Conditions for an energy difference from 2-RDM bounds: 6 electrons in 6 orbitals of the molecule NC=C=C=O

The molecule C₃H₃NO (SMILES NC=C=C=O, with its heavy atoms numbered from the left). Bond lengths in Å: N–C2 1.35; C2–C3 1.33; C3–C4 1.26. We keep 6 electrons in 6 localized RHF/6-31G* orbitals, and freeze the other 30. Filled in the mean field: 1 = σ(N–C2), 2 = σ(C2–C3), 3 = π(C2–C3–C4). Empty: 4 = π*(C2–C3), 5 = σ*(N–C2), 6 = σ*(C2–C3).

H = Σ h_pq E_pq + ½ Σ (pq|rs)(E_pq E_rs − δ_qr E_ps), where E_pq = a_p†a_q + b_p†b_q, and a and b annihilate up and down electrons. Our bounds are for this finite model, defined by these rounded integrals, with h_pq = h_qp, (pq|rs) = (qp|rs) = (rs|pq) and all others zero. Repulsion integrals under 8 were replaced by their mean field. All energies are in millihartree.
h11 = −3212, h22 = −3386, h33 = −2400, h44 = −2324, h55 = −2059, h66 = −2105, h12 = −108, h15 = 220, h16 = −52, h25 = 40, h26 = −98, h34 = −152, h56 = 77
(11|11) = 807, (11|22) = 402, (11|33) = 308, (11|44) = 459, (11|55) = 712, (11|66) = 427, (22|22) = 760, (22|33) = 486, (22|44) = 497, (22|55) = 449, (22|66) = 702, (33|33) = 443, (33|44) = 405, (33|55) = 330, (33|66) = 481, (44|44) = 492, (44|55) = 482, (44|66) = 514, (55|55) = 692, (55|66) = 473, (66|66) = 704
(12|12) = 9, (14|14) = 19, (15|15) = 164, (16|16) = 14, (23|23) = 57, (24|24) = 24, (25|25) = 21, (26|26) = 147, (34|34) = 99, (35|35) = 8, (36|36) = 26, (45|45) = 33, (46|46) = 40, (56|56) = 28
(11|15) = 50, (11|16) = −9, (11|25) = −35, (11|26) = 86, (11|34) = 94, (22|15) = −90, (22|16) = 22, (22|25) = 18, (22|34) = 11, (22|56) = −12, (33|15) = −51, (33|16) = 13, (33|26) = −38, (33|34) = −42, (33|56) = −11, (44|15) = −61, (44|26) = 45, (44|34) = 52, (55|15) = 17, (55|25) = −24, (55|26) = 97, (55|34) = 97, (66|15) = −98, (66|16) = 14, (66|25) = 16, (66|34) = 9
(12|15) = −11, (12|16) = 9, (12|25) = −11, (12|26) = 8, (12|56) = −13, (13|14) = 9, (13|45) = −13, (14|23) = 11, (14|24) = 8, (14|35) = −10, (14|45) = −17, (14|46) = 10, (15|26) = −34, (15|34) = −27, (16|25) = −10, (16|56) = −18, (23|24) = 8, (23|36) = −11, (23|45) = −14, (23|46) = 42, (24|36) = 22, (24|45) = −12, (24|46) = 13, (25|26) = −8, (25|56) = 18, (26|34) = 90, (26|56) = 14, (34|56) = 11, (35|45) = 14, (45|46) = −13

Let Δ be the energy of the lowest triplet with 6 electrons less that of the lowest singlet with 6, which is a spin gap within these orbitals. The difference of two lower bounds only estimates Δ. A rigorous window takes each lower bound against the other state's upper bound, so its width is the sum of the two gaps. Which conditions narrow it? The variational 2-RDM (two-electron reduced density matrix) lower bound, or bootstrap, is a semidefinite program. Its unknowns are the one- and two-body moments (expectation values), and it minimizes ⟨H⟩ under conditions that the true state meets. The moments that it finds, the minimizer, need not be those of any state. They can be taken real, and averaged over spin rotations and the changes of orbitals' signs that leave H unchanged. For an open shell, averaging over rotations makes the program smaller but the bound weaker. We start with the sum rules ⟨N⟩ = 6, ⟨E_pq N⟩ = 6⟨E_pq⟩ and ⟨S²⟩ = 0 for the singlet, or ⟨N⟩ = 6, ⟨E_pq N⟩ = 6⟨E_pq⟩ and ⟨S²⟩ = 2 for the triplet, and with ⟨O†O⟩ ≥ 0 for every O that removes two electrons (the P condition), adds two (Q) or moves one (G). At each step we try further conditions, going on to larger ones, up to a limit, if none gains much. We shortlist them by their results, and from that list keep for both states the cheapest that narrows the window at least three quarters as much as the best. Where a cost differs between the states we give the larger.

For orbital 1, say, α1 = a1†a1, β1 = b1†b1, α1′ = 1 − α1, n1 = E11, m1 = 2 − n1, q1 = n1 − 1, S1 is its spin, and z1, s1 and d1 project on zero, single and double occupation. Numbers are computed in floating point unless they are called proved. Proved bounds are rounded outwards. Unproved energies and gains can be off by 1 in their last digit, as we round them so that they add up. Working uses the printed numbers, an expectation value given without working uses the unrounded moments, and a 0 may be a small number rounded.

The upper bounds come from trial states. Their main configurations are given as the number of electrons in each orbital, with their weights rounded down.
With 6 electrons, the lowest singlet eigenvector is at −11379.530, with 222000 97.1%, 220200 1.1%, 211101 0.61%, 022020 0.43%, 202002 0.26%, 221100 0.20%.
With 6 electrons, the lowest triplet eigenvector is at −11088.768, with 221100 98.2%, 211101 0.46%, 021120 0.45%, 201102 0.28%, 212001 0.27%, 121101 0.05%.
They put Δ at 290.762.

Step 1. P, Q and G leave gaps of 3.183 and 11.171. So the difference of the two lower bounds has an error of −7.988, and the window on Δ has width 14.354.

We look at the singlet. We show a few of the moments, rounded, in units of 10⁻⁵. We mostly pick ones that differ a lot from the trial state's, or that a test below depends on.
moment | meaning | trial state | minimizer
d5 | σ*(N–C2) doubly occupied | 454 | 553
z1 | σ(N–C2) empty | 455 | 540
m1m2 | holes in σ(N–C2) times holes in σ(C2–C3) | 55 | 702
m1n4 | holes in σ(N–C2) times electrons in π*(C2–C3) | 124 | 742
m2n5 | holes in σ(C2–C3) times electrons in σ*(N–C2) | 77 | 687
E51² | a pair from σ(N–C2) to σ*(N–C2) | −13338 | −14162
E62E43 | electrons from σ(C2–C3) to σ*(C2–C3) and from π(C2–C3–C4) to π*(C2–C3) | −14397 | −15077
Against the trial state, the minimizer changes the terms of H that move no electrons by +4.03. Among the others, it saves most on moving a pair from σ(N–C2) to σ*(N–C2) (−1.35), then two electrons from σ(C2–C3) and π(C2–C3–C4) to π*(C2–C3) and σ*(C2–C3) (−1.33), then a pair from π(C2–C3–C4) to π*(C2–C3) (−0.85).
With K = n4 + n5 + n6 electrons excited, ⟨K(K − 1)⟩/⟨K⟩ would be 1 for double excitations alone. It is 1.00 in the trial state and 1.44 in the minimizer, whose excitations come in larger bunches.

To find the numbered tests, we scan thousands of simple inequalities at the minimizer, and pick a few that it breaks, favouring short ones with a large estimated gain.

(1) X = α1′ + α3′ + β5 − β1′ − α5 takes integer values, so X(X − 1) ≥ 0.
⟨½X(X − 1)⟩ = ⟨β1′ + α5 − α1′β1′ + α1′α3′ − β1′α3′ − α1′α5 + β1′α5 + α1′β5 − β1′β5 − α3′α5 + α3′β5 − α5β5⟩ = 565 + 562 − 540 + 107 − 159 − 555 + 548 + 548 − 555 − 94 + 87 − 553 = −39, which is impossible. The trial state gives 34. Mixing in 39/73 ≈ 53% of the trial state would repair it, so alone it can close at most that much of the gap.

We look at the triplet. The unit is now 10⁻⁴.
moment | meaning | trial state | minimizer
q3 | excess electrons in π(C2–C3–C4) | 30 | 395
q4 | excess electrons in π*(C2–C3) | −28 | −394
m1n5 | holes in σ(N–C2) times electrons in σ*(N–C2) | 195 | 400
S3·S5 | spin correlation of π(C2–C3–C4) and σ*(N–C2) | 1 | 49
E51² | a pair from σ(N–C2) to σ*(N–C2) | −1345 | −1908
Against the trial state, the minimizer changes the terms of H that move no electrons by +12.03. Among the others, it saves most on moving a pair from σ(N–C2) to σ*(N–C2) (−9.23), then a pair from σ(C2–C3) to σ*(C2–C3) (−7.22).

(2) X = α1′ + α3 − α5 takes integer values, so X(X − 1) ≥ 0.
⟨½X(X − 1)⟩ = ⟨α5 + α1′α3 − α1′α5 − α3α5⟩ = 110 + 37 − 99 − 74 = −26, which is impossible. The trial state gives 4.9. So alone it can close at most 26/30.9 ≈ 84% of the gap.

(3) The spin of π(C2–C3–C4) can couple to σ*(N–C2) only while that holds one electron, and S3·S5 is −¾ in a singlet and ¼ in a triplet. So S3·S5 ≤ ¼ s5.
⟨¼ s5 − S3·S5⟩ = ¼(32) − 49 = −41, which is impossible. The trial state gives 2.7.

Erdahl's T1 condition is ⟨O†O + OO†⟩ ≥ 0 for any sum O of products of three annihilators. The three-body terms cancel. T2 is like T1, but for products of a creator followed by two annihilators. T2′ extends T2 by letting each of its two squares add its own single annihilators, on any of the same orbitals, to O. Braces limit O to some orbitals. Three sets in braces give the orbitals for each of O's three factors.
A condition's cost is its number of Lagrange multipliers: one for an equation or inequality, and r(r + 1)/2 for each spin block with r rows, which makes 2034 for P, Q and G. Its gain is the rise in the bound when we add it and solve again.
To search for good orbitals for a type of condition, we estimate the gains of many choices for one state, solve with up to three of the most promising, and list the best for that state. Other candidates may just take the orbitals of a numbered test. In all we solve with 16 conditions, and list 9.
condition | cost | singlet's gain | triplet's gain | error | width
(1) alone | 1 | 0.091 | 0.000 | −8.079 | 14.263
(2) alone | 1 | 0.001 | 1.213 | −6.776 | 13.140
(3) for every choice of orbitals | 30 | 0.070 | 2.950 | −5.108 | 11.334
T1 on {1,3,5} | 37 | 0.037 | 1.672 | −6.353 | 12.645
T1 on {1,5}{1,5}{3,4} | 39 | 0.598 | 3.212 | −5.374 | 10.544
(1) for every choice of orbitals | 60 | 0.103 | 0.000 | −8.091 | 14.251
(2) for every choice of orbitals | 60 | 0.010 | 1.234 | −6.764 | 13.110
T2′ on {3,4}†{1,5}{1,5} | 139 | 0.328 | 3.193 | −5.123 | 10.833
T1 on {5}{1,2,3}{1,2,3,4,5} | 192 | 0.793 | 2.848 | −5.933 | 10.713
We keep (3) for every choice of orbitals, and the gaps become 3.113 and 8.221.

Step 2. The triplet has the larger gap.
moment | meaning | trial state | minimizer
q3 | excess electrons in π(C2–C3–C4) | 30 | 238
q4 | excess electrons in π*(C2–C3) | −28 | −238
m2n6 | holes in σ(C2–C3) times electrons in σ*(C2–C3) | 195 | 324
S4·S6 | spin correlation of π*(C2–C3) and σ*(C2–C3) | −4 | 19
E62² | a pair from σ(C2–C3) to σ*(C2–C3) | −1058 | −1435

The negative eigenvalues of the whole T1 matrix, over spin orbitals, add up to −770 in those units, with most weight on products of the orbitals 246 (11%), 236 (11%), 145 (10%) and 156 (7%). Those of T2 add up to −2554, led by 4†26 (4%), 6†26 (3%), 6†46 (3%) and 3†26 (3%).

(4) This tests the amplitude for moving two electrons from σ(C2–C3) and π*(C2–C3) to π(C2–C3–C4) and σ*(C2–C3) with the T2 operators u = a4†a2a6, v = b4†a2b6 and w = b3†a2b2, writing (u,v) for ⟨u†v + vu†⟩.
(u,u) = ⟨α2α4′α6 + α2′α4α6′⟩ = ⟨α6 + α2′α4 − α2′α6 − α4α6⟩ = 104 + 38 − 94 − 55 = −7, which is already impossible
(v,v) = ⟨α2β4′β6 + α2′β4β6′⟩ = ⟨β6 + α2′β4 − α2′β6 − β4β6⟩ = 104 + 52 − 68 − 55 = 33
(w,w) = ⟨α2β2β3′ + α2′β2′β3⟩ = ⟨1 − α2′ − β2′ − β3 + α2′β2′ + α2′β3 + β2′β3⟩ = 10000 − 103 − 103 − 5119 + 59 + 67 + 54 = 4855
(u,v) = ⟨a4†b6†b4a6⟩ = −13
(u,w) = ⟨a6†b3†b2a4⟩ = −207
(v,w) = ⟨b3†b6†b4b2⟩ = −107
For O = 20u + 6v + w, (O,O) = 400(−7) + 36(33) + 4855 + 240(−13) + 40(−207) + 12(−107) = −9441, which is impossible. The trial state gives 4119. So alone it can close at most 9441/13560 ≈ 70% of the gap.

(5) X = β3 + α6 − α2′ takes integer values, so X(X − 1) ≥ 0.
⟨½X(X − 1)⟩ = ⟨α2′ − α2′β3 − α2′α6 + β3α6⟩ = 103 − 67 − 94 + 51 = −7, which is impossible. The trial state gives 12.6. So alone it can close at most 7/19.6 ≈ 36% of the gap.

Doublet or quartet limits O to that spin.
We solve with 11 conditions, and list 8.
condition | cost | singlet's gain | triplet's gain | error | width
(5) alone | 1 | 0.000 | 0.132 | −4.976 | 11.202
(4) alone | 1 | 0.000 | 0.497 | −4.611 | 10.837
(4) with any coefficients | 6 | 0.019 | 0.593 | −4.534 | 10.722
T1 on {1,2,5} | 37 | 0.286 | 0.034 | −5.360 | 11.014
T1 on {2,3,6} | 37 | 0.140 | 0.746 | −4.502 | 10.448
(5) for every choice of orbitals | 60 | 0.083 | 0.132 | −5.059 | 11.119
doublet T1 on {2,6}{3,4}{2,5,6} | 136 | 0.263 | 2.905 | −2.466 | 8.166
quartet T2 on {1,5,6}†{1,5,6}{2,5,6} | 171 | 0.368 | 0.019 | −5.457 | 10.947
We keep doublet T1 on {2,6}{3,4}{2,5,6}, and the gaps become 2.850 and 5.316.

Step 3. The triplet has the larger gap.
moment | meaning | trial state | minimizer
q3 | excess electrons in π(C2–C3–C4) | 30 | 143
q4 | excess electrons in π*(C2–C3) | −28 | −142
m1q3 | holes in σ(N–C2) times excess electrons in π(C2–C3–C4) | 4 | −19
m1q4 | holes in σ(N–C2) times excess electrons in π*(C2–C3) | −2 | 27
E51² | a pair from σ(N–C2) to σ*(N–C2) | −1345 | −1564

(6) X = α4 + β4 − β1′ takes integer values, so X(X − 1) ≥ 0.
⟨½X(X − 1)⟩ = ⟨β1′ − β1′α4 − β1′β4 + α4β4⟩ = 84 − 52 − 45 + 3 = −10, which is impossible. The trial state gives 5.8. So alone it can close at most 10/15.8 ≈ 63% of the gap.

(7) This tests the amplitude for moving two electrons from σ(N–C2) and π*(C2–C3) to π(C2–C3–C4) and σ*(N–C2) with the T2 operators u = b1†a3b3, v = a5†a3a4 and w = b5†a3b4.
(u,u) = ⟨β1′α3β3 + β1α3′β3′⟩ = ⟨1 − β1′ − α3 − β3 + β1′α3 + β1′β3 + α3β3⟩ = 10000 − 84 − 5072 − 5072 + 41 + 33 + 144 = −10, which is already impossible
(v,v) = ⟨α3α4α5′ + α3′α4′α5⟩ = ⟨α5 + α3α4 − α3α5 − α4α5⟩ = 84 + 3285 − 45 − 48 = 3276
(w,w) = ⟨α3β4β5′ + α3′β4′β5⟩ = ⟨β5 + α3β4 − α3β5 − β4β5⟩ = 84 + 1643 − 38 − 48 = 1641
(u,v) = ⟨a5†b3†b1a4⟩ = 117
(u,w) = ⟨b3†b5†b4b1⟩ = 59
(v,w) = ⟨a4†b5†b4a5⟩ = −7
For O = 20u − v − w, (O,O) = 400(−10) + 3276 + 1641 − 40(117) − 40(59) + 2(−7) = −6137, which is impossible. The trial state gives 3600. So alone it can close at most 6137/9737 ≈ 63% of the gap.

We can ask that a few orbitals have a positive reduced density matrix, with only the electron numbers and spins that the other orbitals can complete. Its higher moments are new unknowns, shared with any other condition on those orbitals.
We solve with 29 conditions, and list 11. From a long list like this one we also drop some at random, but never the best of all for that state.
condition | cost | singlet's gain | triplet's gain | error | width
(6) alone | 1 | 0.000 | 0.064 | −2.402 | 8.102
(7) alone | 1 | 0.000 | 0.057 | −2.409 | 8.109
(7) with any coefficients | 6 | 0.064 | 0.066 | −2.464 | 8.036
density matrix of {1,4} | 15 | 0.000 | 0.064 | −2.402 | 8.102
T1 on {5}{4,6}{1,5,6} | 51 | 0.051 | 0.614 | −1.903 | 7.501
doublet T1 on {3,4}{1,5,6}{1,5,6} | 171 | 0.354 | 1.368 | −1.452 | 6.444
T1 on {1,3}{1,4,5}{3,4,5} | 181 | 0.620 | 0.639 | −2.447 | 6.907
T1 on {1,2,5,6} | 220 | 0.995 | 1.349 | −2.112 | 5.822
density matrices of {1,2,5}, {1,2,6}, {1,3,6} and {1,4,6} | 420 | 0.742 | 0.863 | −2.345 | 6.561
T1 on {1,2,4,5,6} | 875 | 1.411 | 2.077 | −1.800 | 4.678
T2′ on {2,3,4,6}†{1,5}{1,5,6} | 1068 | 0.804 | 1.716 | −1.554 | 5.646
We keep T1 on {1,2,4,5,6}, and the gaps become 1.439 and 3.239.

Step 4. The triplet has the larger gap. The unit is now 10⁻⁵.
moment | meaning | trial state | minimizer
q3 | excess electrons in π(C2–C3–C4) | 295 | 816
q4 | excess electrons in π*(C2–C3) | −281 | −751
m1n5 | holes in σ(N–C2) times electrons in σ*(N–C2) | 1946 | 2365
E62² | a pair from σ(C2–C3) to σ*(C2–C3) | −10583 | −11485
E31E42 | electrons from σ(N–C2) to π(C2–C3–C4) and from σ(C2–C3) to π*(C2–C3) | 844 | 5206

(8) This tests the amplitude for moving two electrons from σ(N–C2) and σ(C2–C3) to π(C2–C3–C4) and π*(C2–C3) with the T2 operators u = a3†a1a5, v = b3†b1a5 and w = a2†a4a5.
(u,u) = ⟨α1α3′α5 + α1′α3α5′⟩ = ⟨α5 + α1′α3 − α1′α5 − α3α5⟩ = 679 + 347 − 580 − 373 = 73
(v,v) = ⟨β1β3′α5 + β1′β3α5′⟩ = ⟨α5 + β1′β3 − β1′α5 − β3α5⟩ = 679 + 347 − 603 − 320 = 103
(w,w) = ⟨α2′α4α5 + α2α4′α5′⟩ = ⟨1 − α2′ − α4 − α5 + α2′α4 + α2′α5 + α4α5⟩ = 100000 − 791 − 49625 − 679 + 309 + 85 + 354 = 49653
(u,v) = ⟨a1†b3†b1a3⟩ = −64
(u,w) = ⟨a3†a4†a2a1⟩ = 1735
(v,w) = ⟨a4†b3†b1a2⟩ = 868
For O = 20u + 13v − w, (O,O) = 400(73) + 169(103) + 49653 + 520(−64) − 40(1735) − 26(868) = −28988, which is impossible. The trial state gives 66523.

We solve with 13 conditions, and list 6.
condition | cost | singlet's gain | triplet's gain | error | width
T2 on {2,3}†{5}{1,4} | 46 | 0.000 | 0.223 | −1.577 | 4.455
T1 on {1,4,5}{1,4,5}{2,3,4} | 328 | 0.259 | 1.035 | −1.024 | 3.384
T2′ on {1,4}†{1,4}{2,3} | 336 | 0.000 | 0.304 | −1.496 | 4.374
T1 on {1,2,3,4,5} | 875 | 0.377 | 1.090 | −1.087 | 3.211
doublet T1 on {1,4,5}{2,3,4}{1,3,5,6} | 1225 | 0.563 | 1.468 | −0.895 | 2.647
quartet T2 on {1,2,3,4,5} | 1275 | 0.560 | 0.000 | −2.360 | 4.118
We keep doublet T1 on {1,4,5}{2,3,4}{1,3,5,6}, and the gaps become 0.876 and 1.771.

Step 5. The triplet has the larger gap. The unit is now 10⁻⁴.
moment | meaning | trial state | minimizer
q3 | excess electrons in π(C2–C3–C4) | 30 | 49
q4 | excess electrons in π*(C2–C3) | −28 | −49
m1m2 | holes in σ(N–C2) times holes in σ(C2–C3) | 6 | 34
E62² | a pair from σ(C2–C3) to σ*(C2–C3) | −1058 | −1099
E42E63 | electrons from σ(C2–C3) to π*(C2–C3) and from π(C2–C3–C4) to σ*(C2–C3) | −209 | −325

We solve with 13 conditions, and list 7.
condition | cost | singlet's gain | triplet's gain | error | width
density matrices of {1,2,3}, {1,2,5} and {1,2,6} | 315 | 0.027 | 0.056 | −0.866 | 2.564
density matrix of {1,2,5,6} | 860 | 0.306 | 0.424 | −0.777 | 1.917
T1 on {1,2,3,4,6} | 875 | 0.193 | 0.150 | −0.938 | 2.304
doublet T1 on {3,4}{1,2,4,5,6}{1,2,4,5,6} | 1035 | 0.128 | 0.332 | −0.691 | 2.187
quartet T2 on {1,2,3,5,6}†{1,3,4,6}{2,3,4,6} | 1275 | 0.213 | 0.000 | −1.108 | 2.434
density matrices of {1,2,3,4} and {1,2,5,6} | 1720 | 0.432 | 0.615 | −0.712 | 1.600
all of T1 | 2695 | 0.424 | 0.526 | −0.793 | 1.697
We keep the density matrices of {1,2,3,4} and {1,2,5,6}, and the gaps become 0.444 and 1.156.

For comparison, P, Q and G would leave 0.452 and 1.245 with all of T1 at a cost of 2695, or 0.054 and 0.698 with all of T2′ at a cost of 30201.

For the member of the multiplet with Sz = S, which S₊ annihilates, instead of the average over rotations, P, Q and G alone would cost 5772 and leave an energy gap of 0.934 for the triplet.

For the conditions that we kept, the Lagrange multipliers write H as a constant plus terms with nonnegative expectation values (a sum-of-squares certificate, too long to print). Rounding them and the trial states, checking in exact arithmetic and rounding the result outwards proves −11379.975 ≤ E(singlet) ≤ −11379.530 and −11089.925 ≤ E(triplet) ≤ −11088.768.
So 289.605 ≤ Δ ≤ 291.207.